Effective mass along ∇x from the ground state's density, in a base-centred orthorhombic lattice with space group Ccc2

In the infinite continuum, H = −∇² + (∇²√ρ)/√ρ has ground state √ρ, where

ρ = 1 + 0.3 C₁ − 0.6 C₂ + 0.3 C₃
C₁ = cos x cos y
C₂ = sin x sin y sin z
C₃ = sin 2z

The coordinates are the phases of the reciprocal basis vectors, in which ∇² = ∂x² + 1.5∂y² + 2∂z². For small k along ∇x the lowest band is φ|k|². Bound φ = m/m*, which is also a mean-field condensate's superfluid fraction at this density.

Bounds are rounded outwards (lower ones down, upper ones up). Percentages come from the printed numbers.

For periodic u, the state √ρ exp(iκ(x + u)) has energy κ²J, where J = ⟨ρ|∇(x + u)|²⟩ is a mean over the cell. The best u is exact to order κ², so φ = min J. Subdividing the cell proves 0.22 ≤ ρ ≤ 1.78, so φ ≥ 0.22. By Cauchy–Schwarz, any conserved current also gives a lower bound. A uniform one gives φ ≥ 1/⟨1/ρ⟩ ≥ 0.85, and straight streamlines (Leggett) the mean of each line's harmonic mean, φ ≥ 0.92. At fixed x, ρ averages to 1, so no u(x) improves on φ ≤ 1.

Any u has a residual r = ∇·ρ∇(x + u), and correcting it would lower J by exactly ⟨r (−∇·ρ∇)⁻¹ r⟩. Replacing ρ there by its extremes puts the minimum between J − R/0.22 and J − R/1.78, where R = ⟨r (−∇²)⁻¹ r⟩. These eleven waves are needed, with −∇²f = tf:

wave | t | mean square
f₁ = sin x cos y | 2.5 | 1/4
f₂ = cos x sin y sin z | 4.5 | 1/8
f₃ = sin 2x | 4 | 1/2
f₄ = cos x sin y cos z | 4.5 | 1/8
f₅ = sin 2y sin z | 8 | 1/4
f₆ = sin 2x cos 2y | 10 | 1/4
f₇ = sin x cos y sin 2z | 10.5 | 1/8
f₈ = cos 2x sin 2y sin z | 12 | 1/8
f₉ = sin 2x cos 2z | 12 | 1/4
f₁₀ = sin 2x cos 2y cos 2z | 18 | 1/8
f₁₁ = cos x sin y cos 3z | 20.5 | 1/8

∇x·∇C₁ = −f₁, ∇x·∇C₂ = f₂ and ∇x·∇C₃ = 0. So u = 0 has r = −0.3 f₁ − 0.6 f₂ and R = 0.3²×(1/4)/2.5 + 0.6²×(1/8)/4.5 ≈ 0.01900, giving 0.913 ≤ φ ≤ 0.990, which gains nothing from below. Next vary u in f₁ and f₂.

−∇·(C₁∇f₁) = (1/2) f₃ + (5/4) f₆
−∇·(C₂∇f₁) = (3/4) f₅ − (5/4) f₈
−∇·(C₃∇f₁) = (5/2) f₇
−∇·(C₁∇f₂) = (5/4) f₅ + (7/4) f₈
−∇·(C₂∇f₂) = (1/4) f₃ − (5/8) f₆ − (3/4) f₉ + (9/8) f₁₀
−∇·(C₃∇f₂) = (1/4) f₄ − (17/4) f₁₁

With coefficients c₁ and c₂, J = 1 + 0.15 c₁ + 0.15 c₂ + 0.625 c₁² + 0.5625 c₂². Near its minimum, u = −0.12 f₁ − 0.13 f₂ has J ≈ 0.98101 and
r = −0.015 f₂ − 0.0015 f₃ + 0.00975 f₄ − 0.00525 f₅ + 0.09375 f₆ + 0.09 f₇ + 0.15825 f₈ + 0.0585 f₉ − 0.08775 f₁₀ − 0.16575 f₁₁.
Then R ≈ 0.000879 (its largest parts being 30% from f₈, 25% from f₆ and 19% from f₁₁), so 0.9770 ≤ φ ≤ 0.9806. The best u has the symmetry of ∇x·∇ρ, and all such waves up to a cutoff give:

symmetrized waves in u | J ≤ | φ ≥ | φ ≤ | width/(1 − φ) | time
4 with t ≤ 4.5 | 0.9810 | 0.9769 | 0.9805 | 18% | 1 ms
10 with t ≤ 10.5 | 0.9807 | 0.9778 | 0.9804 | 13% | 0.8 ms
22 with t ≤ 18 | 0.98023 | 0.97911 | 0.98009 | 4.9% | 5 ms
52 with t ≤ 30 | 0.97998 | 0.97982 | 0.97996 | 0.70% | 1 ms
115 with t ≤ 54 | 0.979937 | 0.979916 | 0.979935 | 0.095% | 7 ms
256 with t ≤ 90 | 0.9799314 | 0.9799286 | 0.9799310 | 0.012% | 9 ms
464 with t ≤ 132.5 | 0.97993061 | 0.97993020 | 0.97993056 | 0.0018% | 25 ms

So 1.02048047 ≤ m*/m ≤ 1.02048085. Second order in ρ − 1 gives 1 − 0.01900, which is provably too high, by about 5.3% of 1 − φ. Along ∇y, φ lies in [0.9698, 0.9699], so that direction is heavier. Along ∇z, φ lies in [0.9283, 0.9284], so that direction is heavier.

Changing the modulation gives:

ρ | second order | certified φ
1 + 0.15 C₁ − 0.3 C₂ + 0.15 C₃ | 0.9953 | [0.9951, 0.9952]
1 − 0.6 C₂ + 0.3 C₃ | 0.9900 | [0.9895, 0.9896]
1 + 0.3 C₁ + 0.3 C₃ | 0.9910 | [0.9907, 0.9908]
1 + 0.3 C₁ − 0.6 C₂ | 0.9810 | [0.9803, 0.9804]